H₅⁴⁺ as an irregular planar cluster, lowest π state: a two-sided bound from Temple's inequality, with the next level bounded by Sturmians

An electron moves around these fixed nuclei, with positions (x, y, z) in bohr:
  1: charge 1 at (0, 0.9, 0)
  2: charge 1 at (−0.8, −1, 0)
  3: charge 1 at (1.4, 0.5, 0)
  4: charge 1 at (−1.3, 0.7, 0)
  5: charge 1 at (0.6, −1.1, 0)
E is the lowest level that is odd in z. In atomic units, without the constant repulsion between the nuclei, H = −∇²/2 + V, where V is the sum over the nuclei of −(charge)/(distance from the nucleus). The lowest such state is χ = z times a positive function, as it has no nodes beyond those that its symmetry forces. Since ∇²χ = 0, ∇²(χf) = χΔf, where Δf = ∇²f + 2∇χ·∇f/χ.
A variational calculation with many Gaussians gives E ≈ −1.7368 (computed). It guides the search, but the proof does not rely on it. The task is to bound E from both sides, without a basis set. Proved bounds are rounded outwards at each step, and the window comes from the printed bounds.

Let E₁ be the next level among states that are odd in z, as the lowest one is. On these states (H − E)(H − E₁) ≥ 0, as no level lies between. For a trial state with mean ⟨H⟩ < E₁ and variance σ² = ⟨H²⟩ − ⟨H⟩², that gives
  ⟨H⟩ − σ²/(E₁ − ⟨H⟩) ≤ E ≤ ⟨H⟩ (Temple's inequality).
E₁ may be replaced by a proved lower bound that is still above ⟨H⟩, but not by a variational estimate, which is too high. So first bound E₁ from below.

Let T = (k² − ∇²)/2. By the Birman–Schwinger principle, H has as many levels below −k²/2 as −kT⁻¹V has eigenvalues above k. For one nucleus of charge Z, that operator's eigenvalues are Z/n, and its eigenfunctions are the Sturmians of shell n, which are hydrogen-like orbitals that all have the exponent k. Keep the shells n ≤ N on each nucleus, and raise its other eigenvalues to Z/(N + 1). In the inner product ⟨f|T|g⟩, that gives
  −kT⁻¹V ≤ C + F,
where the number C is the sum of Z/(N + 1) over the nuclei, and F is the sum of Z(1/n − 1/(N + 1)) times the projection on each shell that is kept. F has finite rank, so its eigenvalues are those of a small matrix of the Sturmians' overlaps. These are polynomials times exponentials, such as (1 + kR) exp(−kR) for two 1s Sturmians a distance R apart. If C plus F's second largest eigenvalue on these states is at most k, then E₁ ≥ −k²/2. Here are the smallest such k, rounded up, as shells are added:
  N | size of the matrix | C | k | F's two largest eigenvalues | −k²/2, rounded down
  2 | 5 | 1.667 | 1.85 | 0.344, 0.176 | −1.72
  3 | 20 | 1.250 | 1.62 | 0.718, 0.360 | −1.32
At k = 1.62, the condition was verified in interval arithmetic, which proves E₁ ≥ −1.32.

Terms that are alike share a coefficient, and are written as sums:
  Σ is over all the nuclei
  Σ_C is over nucleus 3
  Σ_F is over nucleus 5
  Σ_K is over the pair (1, 4), 1.3 apart
  Σ_L is over the pair (2, 5), 1.4 apart
  Σ_M is over the pair (1, 3), 1.5 apart
  Σ_N is over the pair (2, 4), 1.8 apart
  Σ_O is over the pair (3, 5), 1.8 apart
  Σ_P is over the pair (1, 2), 2.1 apart
Inside a sum, a is the electron's distance from the first nucleus and b from the second. So |∇a| = 1 and Δa = 4/a, and c = ∇a·∇b is the cosine of the angle between the directions to the two nuclei. Also r² = x² + y² + z².

Now take ψ = χP, with P a combination of Slater-like functions, so that Hψ = χ(VP − ΔP/2). The variance is the mean square of Hψ/ψ − ⟨H⟩, the deviation of the local energy. The tables of regions show where that is large, but do not steer the search. Each round scans a fixed list of functions, with exponents and constants sized from the variational calculation, skipping any that are nearly combinations of those in use. Of the candidates that do not raise ⟨H⟩ too far, it keeps the one that gives the least σ². The others shown are sampled afterwards, favouring a low σ² or ⟨H⟩ but leaving out near-ties with the one kept. These rounds are only computed, and the last state is then treated rigorously.

Using the computed E, draw an exponent at random near 0.9√(−2E), and round it. Start with equal orbitals on all the nuclei, P = Σ(exp(−1.8a)).
Then ⟨H⟩ ≈ −1.616 and σ² ≈ 0.54. Temple's correction is about 0.54/0.30 ≈ 1.8.

Round 1. The variance comes from these regions:
  region | probability | share of σ² | mean deviation there
  within 0.5 of nucleus 1 | 1% | 9% | 2.4
  within 0.5 of nucleus 2 | under 0.5% | 12% | 3.1
  within 0.5 of nucleus 3 | under 0.5% | 13% | 3.4
  within 0.5 of nucleus 4 | under 0.5% | 12% | 3.2
  within 0.5 of nucleus 5 | under 0.5% | 12% | 3.1
  in between | 97% | 42% | −0.08
  over 3 from every nucleus | 2% | under 0.5% | −0.27
Some of the candidates have these Laplacians:
  f = Σ_F(a exp(−3a)), Δf = Σ_F((4/a − 18 + 9a) exp(−3a)).
  f = Σ_K(exp(−0.9a − 0.9b)), Δf = Σ_K((−3.6/a − 3.6/b + 1.62(1 + c)) exp(−0.9a − 0.9b)).
  f = Σ_M((a + b) exp(−0.9a − 0.9b)), Δf = Σ_M((4/a − 3.6(a + b)/a + 4/b − 3.6(a + b)/b − 3.6(1 + c) + 1.62(1 + c)(a + b)) exp(−0.9a − 0.9b)).
  f = Σ_P((a + b) exp(−0.9a − 0.9b)), Δf = Σ_P((4/a − 3.6(a + b)/a + 4/b − 3.6(a + b)/b − 3.6(1 + c) + 1.62(1 + c)(a + b)) exp(−0.9a − 0.9b)).
With the coefficients that minimize σ² for each of the 90 candidates, the results include:
  function | its coefficient | ⟨H⟩ | σ²
  Σ_F(a exp(−3a)) | 1.0 | −1.608 | 0.525
  Σ_K(exp(−0.9a − 0.9b)) | 7.4 | −1.566 | 0.356
  Σ_M((a + b) exp(−0.9a − 0.9b)) | 6.1 | −1.617 | 0.0832
  Σ_P((a + b) exp(−0.9a − 0.9b)) | 7.9 | −1.709 | 0.0319
Keep Σ_P((a + b) exp(−0.9a − 0.9b)). Rounded, P = Σ(exp(−1.8a)) + 8 Σ_P((a + b) exp(−0.9a − 0.9b)).
Then ⟨H⟩ ≈ −1.708 and σ² ≈ 0.032. Temple's correction is about 0.032/0.39 ≈ 0.082.

Round 2. The variance comes from these regions:
  region | probability | share of σ² | mean deviation there
  within 0.5 of nucleus 1 | under 0.5% | 2% | 0.3
  within 0.5 of nucleus 2 | under 0.5% | 4% | 0.6
  within 0.5 of nucleus 3 | under 0.5% | 1% | 0.3
  within 0.5 of nucleus 4 | under 0.5% | 1% | −0.23
  within 0.5 of nucleus 5 | under 0.5% | 1% | −0.18
  in between | 95% | 89% | −0.01
  over 3 from every nucleus | 5% | 2% | 0.12
Some of the candidates have these Laplacians:
  f = Σ_O(b² exp(−1.8a)), Δf = Σ_O((10 − 7.2b²/a + 3.24b² − 7.2bc) exp(−1.8a)).
  f = Σ_M((b² − a²) exp(−3b)), Δf = Σ_M((12a²/b − 24b − 9a² + 12ac + 9b²) exp(−3b)).
  f = x exp(−3√(3 + r²)), Δf = (9r²x/(3 + r²) + 3r²x/((3 + r²)√(3 + r²)) − 21x/√(3 + r²)) exp(−3√(3 + r²)).
  f = Σ_P((a − b)² exp(−0.9a − 0.9b)), Δf = Σ_P((8(a − b)/a − 3.6(a − b)²/a − 8(a − b)/b − 3.6(a − b)²/b + 4(1 − c) + 1.62(1 + c)(a − b)²) exp(−0.9a − 0.9b)).
  f = Σ_P(ab exp(−1.5a − 1.5b)), Δf = Σ_P((4a/b + 4b/a − 9a − 9b + 2c + 4.5ab − 3ac − 3bc + 4.5abc) exp(−1.5a − 1.5b)).
  f = Σ_N((b² − a²) exp(−6b)), Δf = Σ_N((24a²/b − 48b − 36a² + 24ac + 36b²) exp(−6b)).
With the coefficients that minimize σ² for each of the 89 candidates, the results include:
  function | its coefficient | ⟨H⟩ | σ²
  Σ_O(b² exp(−1.8a)) | no gain (meaning under about 1%)
  Σ_M((b² − a²) exp(−3b)) | 0.17 | −1.709 | 0.0311
  x exp(−3√(3 + r²)) | 79 | −1.713 | 0.0303
  Σ_P((a − b)² exp(−0.9a − 0.9b)) | −0.98 | −1.713 | 0.0252
  Σ_P(ab exp(−1.5a − 1.5b)) | 16 | −1.718 | 0.0220
  Σ_N((b² − a²) exp(−6b)) | no gain
Keep Σ_P(ab exp(−1.5a − 1.5b)). Rounded, P = Σ(exp(−1.8a)) + 5 Σ_P((a + b) exp(−0.9a − 0.9b)) + 16 Σ_P(ab exp(−1.5a − 1.5b)).
Then ⟨H⟩ ≈ −1.717 and σ² ≈ 0.022. Temple's correction is about 0.022/0.40 ≈ 0.055.

Round 3. The variance comes from these regions:
  region | probability | share of σ² | mean deviation there
  within 0.5 of nucleus 1 | under 0.5% | 2% | −0.24
  within 0.5 of nucleus 2 | under 0.5% | 2% | 0.06
  within 0.5 of nucleus 3 | under 0.5% | 4% | 0.6
  within 0.5 of nucleus 4 | under 0.5% | 1% | 0.04
  within 0.5 of nucleus 5 | under 0.5% | 1% | 0.08
  in between | 97% | 89% | within ±0.005
  over 3 from every nucleus | 3% | 1% | 0.06
Some of the candidates have these Laplacians:
  f = exp(−1.8√(10 + r²)), Δf = (3.24r²/(10 + r²) + 1.8r²/((10 + r²)√(10 + r²)) − 9/√(10 + r²)) exp(−1.8√(10 + r²)).
  f = x² exp(−1.8√(3 + r²))/(3 + r²), Δf = (2/(3 + r²) − 16.2x²/((3 + r²)√(3 + r²)) − 18x²/(3 + r²)² + 3.24r²x²/(3 + r²)² + 9r²x²/((3 + r²)²√(3 + r²)) + 8r²x²/(3 + r²)³) exp(−1.8√(3 + r²)).
  f = Σ_N(exp(−1.44a − 0.36b)), Δf = Σ_N((−5.76/a − 1.44/b + 0.1296(17 + 8c)) exp(−1.44a − 0.36b)).
With the coefficients that minimize σ² for each of the 88 candidates, the results include:
  function | its coefficient | ⟨H⟩ | σ²
  x exp(−3√(3 + r²)) | 120 | −1.7268 | 0.0164
  exp(−1.8√(10 + r²)) | 120 | −1.7240 | 0.0193
  x² exp(−1.8√(3 + r²))/(3 + r²) | 7.7 | −1.7175 | 0.0217
  Σ_N(exp(−1.44a − 0.36b)) | −0.97 | −1.7209 | 0.0204
Keep x exp(−3√(3 + r²)). Rounded, P = Σ(exp(−1.8a)) + 5 Σ_P((a + b) exp(−0.9a − 0.9b)) + 20 Σ_P(ab exp(−1.5a − 1.5b)) + 100x exp(−3√(3 + r²)).
Then ⟨H⟩ ≈ −1.725 and σ² ≈ 0.017. Temple's correction is about 0.017/0.41 ≈ 0.041.

Round 4. The variance comes from these regions:
  region | probability | share of σ² | mean deviation there
  within 0.5 of nucleus 1 | under 0.5% | 6% | −0.4
  within 0.5 of nucleus 2 | under 0.5% | 4% | −0.1
  within 0.5 of nucleus 3 | under 0.5% | 4% | 0.5
  within 0.5 of nucleus 4 | under 0.5% | 1% | 0.02
  within 0.5 of nucleus 5 | under 0.5% | 1% | 0.04
  in between | 97% | 83% | within ±0.005
  over 3 from every nucleus | 3% | 1% | 0.06
Some of the candidates have these Laplacians:
  f = Σ_L(exp(−0.36a − 1.44b)), Δf = Σ_L((−1.44/a − 5.76/b + 0.1296(17 + 8c)) exp(−0.36a − 1.44b)).
  f = Σ_L((a − b) exp(−1.8a)), Δf = Σ_L((4/a − 4/b − 10.8 + 7.2b/a + 3.24a − 3.24b + 3.6c) exp(−1.8a)).
  f = Σ_P(exp(−0.9a − 0.9b)), Δf = Σ_P((−3.6/a − 3.6/b + 1.62(1 + c)) exp(−0.9a − 0.9b)).
  f = Σ_C(a exp(−6a)), Δf = Σ_C((4/a − 36 + 36a) exp(−6a)).
With the coefficients that minimize σ² for each of the 87 candidates, the results include:
  function | its coefficient | ⟨H⟩ | σ²
  Σ_L(exp(−0.36a − 1.44b)) | 0.42 | −1.7269 | 0.0161
  Σ_L((a − b) exp(−1.8a)) | 0.23 | −1.7276 | 0.0156
  Σ_M((a + b) exp(−0.9a − 0.9b)) | 0.84 | −1.7304 | 0.0145
  Σ_P(exp(−0.9a − 0.9b)) | 5.4 | −1.7283 | 0.0126
  Σ_C(a exp(−6a)) | −2.1 | −1.7271 | 0.0158
Keep Σ_P(exp(−0.9a − 0.9b)). Rounded, P = Σ(exp(−1.8a)) + 4 Σ_P((a + b) exp(−0.9a − 0.9b)) + 20 Σ_P(ab exp(−1.5a − 1.5b)) + 200x exp(−3√(3 + r²)) + 5 Σ_P(exp(−0.9a − 0.9b)).
Then ⟨H⟩ ≈ −1.729 and σ² ≈ 0.013. Temple's correction is about 0.013/0.41 ≈ 0.032.

Round 5. The variance comes from these regions:
  region | probability | share of σ² | mean deviation there
  within 0.5 of nucleus 1 | under 0.5% | 2% | −0.04
  within 0.5 of nucleus 2 | under 0.5% | 3% | 0.27
  within 0.5 of nucleus 3 | under 0.5% | 3% | 0.3
  within 0.5 of nucleus 4 | under 0.5% | 2% | −0.01
  within 0.5 of nucleus 5 | under 0.5% | 1% | −0.02
  in between | 97% | 88% | within ±0.005
  over 3 from every nucleus | 3% | 1% | 0.02
Some of the candidates have these Laplacians:
  f = Σ_P(exp(−1.8b)/(5 + a)), Δf = Σ_P((−7.2/(b(5 + a)) + 3.24/(5 + a) − 4/(a(5 + a)²) + 3.6c/(5 + a)² + 2/(5 + a)³) exp(−1.8b)).
  f = Σ_F(a² exp(−3a)), Δf = Σ_F((10 − 24a + 9a²) exp(−3a)).
With the coefficients that minimize σ² for each of the 86 candidates, the results include:
  function | its coefficient | ⟨H⟩ | σ²
  exp(−1.8√(10 + r²)) | 230 | −1.7343 | 0.00681
  Σ_P(exp(−1.8b)/(5 + a)) | −6.1 | −1.7304 | 0.0101
  Σ_F(a² exp(−3a)) | 1.9 | −1.7292 | 0.0115
  Σ_P((a − b)² exp(−0.9a − 0.9b)) | −1.2 | −1.7303 | 0.00880
Keep exp(−1.8√(10 + r²)). Rounded, P = Σ(exp(−1.8a)) − 0.5 Σ_P((a + b) exp(−0.9a − 0.9b)) + 20 Σ_P(ab exp(−1.5a − 1.5b)) + 160x exp(−3√(3 + r²)) + 8 Σ_P(exp(−0.9a − 0.9b)) + 230 exp(−1.8√(10 + r²)).
Then ⟨H⟩ ≈ −1.734 and σ² ≈ 0.0068. Temple's correction is about 0.0068/0.41 ≈ 0.017.

Round 6. The variance comes from these regions:
  region | probability | share of σ² | mean deviation there
  within 0.5 of nucleus 1 | under 0.5% | 3% | −0.18
  within 0.5 of nucleus 2 | under 0.5% | 3% | 0.18
  within 0.5 of nucleus 3 | under 0.5% | 7% | 0.3
  within 0.5 of nucleus 4 | under 0.5% | 4% | 0.16
  within 0.5 of nucleus 5 | under 0.5% | 3% | 0.03
  in between | 96% | 74% | within ±0.005
  over 3 from every nucleus | 4% | 6% | 0.11
Some of the candidates have these Laplacians:
  f = Σ_P(exp(−1.8b)/(2 + a)), Δf = Σ_P((−7.2/(b(2 + a)) + 3.24/(2 + a) − 4/(a(2 + a)²) + 3.6c/(2 + a)² + 2/(2 + a)³) exp(−1.8b)).
  f = Σ_L((b² − a²) exp(−3b)), Δf = Σ_L((12a²/b − 24b − 9a² + 12ac + 9b²) exp(−3b)).
  f = Σ_K(exp(−1.44a − 0.36b)), Δf = Σ_K((−5.76/a − 1.44/b + 0.1296(17 + 8c)) exp(−1.44a − 0.36b)).
With the coefficients that minimize σ² for each of the 85 candidates, the results include:
  function | its coefficient | ⟨H⟩ | σ²
  Σ_P(exp(−1.8b)/(2 + a)) | −1.9 | −1.7348 | 0.00603
  Σ_L((b² − a²) exp(−3b)) | no gain
  Σ_K(exp(−0.9a − 0.9b)) | 1.4 | −1.7348 | 0.00548
  Σ_K(exp(−1.44a − 0.36b)) | 0.85 | −1.7350 | 0.00582
  Σ_L((a − b) exp(−1.8a)) | 0.33 | −1.7348 | 0.00569
Keep Σ_K(exp(−0.9a − 0.9b)). Rounded, P = Σ(exp(−1.8a)) − 0.6 Σ_P((a + b) exp(−0.9a − 0.9b)) + 22 Σ_P(ab exp(−1.5a − 1.5b)) + 200x exp(−3√(3 + r²)) + 9 Σ_P(exp(−0.9a − 0.9b)) + 260 exp(−1.8√(10 + r²)) + 1.4 Σ_K(exp(−0.9a − 0.9b)).
Then ⟨H⟩ ≈ −1.735 and σ² ≈ 0.0055. Temple's correction is about 0.0055/0.42 ≈ 0.013.

Round 7. The variance comes from these regions:
  region | probability | share of σ² | mean deviation there
  within 0.5 of nucleus 1 | under 0.5% | 2% | −0.04
  within 0.5 of nucleus 2 | under 0.5% | 2% | 0.05
  within 0.5 of nucleus 3 | under 0.5% | 4% | 0.15
  within 0.5 of nucleus 4 | under 0.5% | 9% | 0.4
  within 0.5 of nucleus 5 | under 0.5% | 2% | −0.11
  in between | 96% | 74% | within ±0.005
  over 3 from every nucleus | 4% | 7% | 0.11
Some of the candidates have these Laplacians:
  f = Σ_O(a exp(−1.8b)), Δf = Σ_O((4/a − 7.2a/b + 3.24a − 3.6c) exp(−1.8b)).
  f = Σ_L(exp(−1.8a − 0.9b)), Δf = Σ_L((−7.2/a − 3.6/b + 4.05 + 3.24c) exp(−1.8a − 0.9b)).
  f = Σ_L(exp(−0.9a − 0.9b)), Δf = Σ_L((−3.6/a − 3.6/b + 1.62(1 + c)) exp(−0.9a − 0.9b)).
  f = Σ_K(exp(−1.8a − 0.9b)), Δf = Σ_K((−7.2/a − 3.6/b + 4.05 + 3.24c) exp(−1.8a − 0.9b)).
With the coefficients that minimize σ² for each of the 84 candidates, the results include:
  function | its coefficient | ⟨H⟩ | σ²
  Σ_F(a² exp(−3a)) | 1.4 | −1.7353 | 0.00489
  Σ_O(a exp(−1.8b)) | 0.17 | −1.7350 | 0.00516
  Σ_L(exp(−1.8a − 0.9b)) | 0.59 | −1.7348 | 0.00537
  Σ_L(exp(−0.9a − 0.9b)) | 1.3 | −1.7349 | 0.00482
  Σ_K(exp(−1.8a − 0.9b)) | no gain
  Σ_F(a exp(−3a)) | 1.5 | −1.7351 | 0.00462
Keep Σ_F(a exp(−3a)). Rounded, P = Σ(exp(−1.8a)) − 0.5 Σ_P((a + b) exp(−0.9a − 0.9b)) + 23 Σ_P(ab exp(−1.5a − 1.5b)) + 200x exp(−3√(3 + r²)) + 10 Σ_P(exp(−0.9a − 0.9b)) + 270 exp(−1.8√(10 + r²)) + 2 Σ_K(exp(−0.9a − 0.9b)) + 1.5 Σ_F(a exp(−3a)).
Then ⟨H⟩ ≈ −1.735 and σ² ≈ 0.0047. Temple's correction is about 0.0047/0.42 ≈ 0.011.
One more round still finds a gain, but only seven rounds were planned, so stop here.

For the last state kept, integration with interval arithmetic on boxes, with separate bounds at the nuclei and far away, gives −1.7358 ≤ ⟨H⟩ ≤ −1.7341 and σ² ≤ 0.00483. Temple's correction is at most 0.00483/0.414 ≤ 0.0117, which proves −1.7475 ≤ E ≤ −1.7341, a window of 0.013.